A Delsarte–Yudin test of orthogonal simplices with 2 and 4 vertices as a ground state of 1/r² on S³

N = 6 classical particles lie on the unit sphere in ℝ⁴, and r is the chord between two. The energy E sums 1/r² over all 15 pairs, and E₀ is its minimum. The candidate is the vertices of regular simplices of 2 and 4 points, centred at 0 in mutually orthogonal subspaces.

Bounds are rounded outwards (lower ones down, upper ones up). Unlike other decimals, differences from a bound (also as percentages) use its printed value.

The simplices contain 1 pair with inner product −1 and 6 pairs with inner product −1/3, and the other 8 pairs are orthogonal.

With t = x·y = 1 − r²/2, a pair has f(t) = 1/(2 − 2t). The zonal polynomials of S³ are P₁ = t, P₂ = (4t² − 1)/3, P₃ = 2t³ − t, P₄ = (16t⁴ − 12t² + 1)/5, … Decimals are calculated from unrounded values, and then rounded.
t | partners n (mean) | f | P₂ | P₃ | P₄
−1 | 1/3 | 1/4 | 1 | −1 | 1
−1/3 | 2 | 3/8 | −5/27 | 7/27 | −11/405
0 | 8/3 | 1/2 | −1/3 | 0 | 1/5
So E/N = ½ Σ n f = 13/12. The candidate's structure factors S_k = 1 + Σ n P_k are S₁ = 0, S₂ = 2/27, S₃ = 32/27, S₄ = 734/405, so it's a 1-design. Any configuration's S_k are sums of squares, and for h = Σ c_k P_k,
2E/N = 6c₀ − h(1) + Σ n (f − h) + Σ_(k≥1) c_k S_k.
A bound needs h ≤ f and c₁, c₂, … ≥ 0.

Interpolating f at its own −1, −1/3, −1/3, 0, 0 gives Newton coefficients 1/4, 3/16, 9/64, 9/64, 9/64, and h = 327/512 + (11/16) P₁ + (453/1024) P₂ + (3/16) P₃ + (45/1024) P₄. It proves E₀/N ≥ 0.9160, and misses the candidate by (c₂S₂ + c₃S₃ + c₄S₄)/2 ≈ 0.167.

In an ideal 2-design, the 5 partners would have Σt = −1, Σt² = 1/2. Radau quadrature puts them at −1 and the root of 8t + 1, with weights 0.43, 4.57. The divided differences of f at −1, −1/8, −1/8 are
order 0: 1/4, 4/9, 4/9
order 1: 2/9, 32/81
order 2: 16/81
Newton's products expand as
t + 1 = 1 + P₁
(t + 1)(t + 1/8) = 3/8 + (9/8) P₁ + (3/4) P₂
So h = 59/108 + (4/9) P₁ + (4/27) P₂. The slack f − h = (16/81)(t + 1)(t + 1/8)²/(1 − t) is nonnegative on [−1, 1). Hence E₀/N ≥ (6c₀ − h(1))/2 = (6 × 59/108 − 41/36)/2, and
1.0694 ≤ E₀/N ≤ 1.0834.

These bounds differ by 0.0140, which is 1.3% of the upper bound. Of the slack, 30.9% comes from t = −1/3, 29.6% from t = 0 and 39.5% from S₂. The best of 100 numerical descents has the candidate's energy, to 0.01% of the gap, so its optimality is left open here.

Lower degrees give 1.041 (degree 1, contacts at −0.2).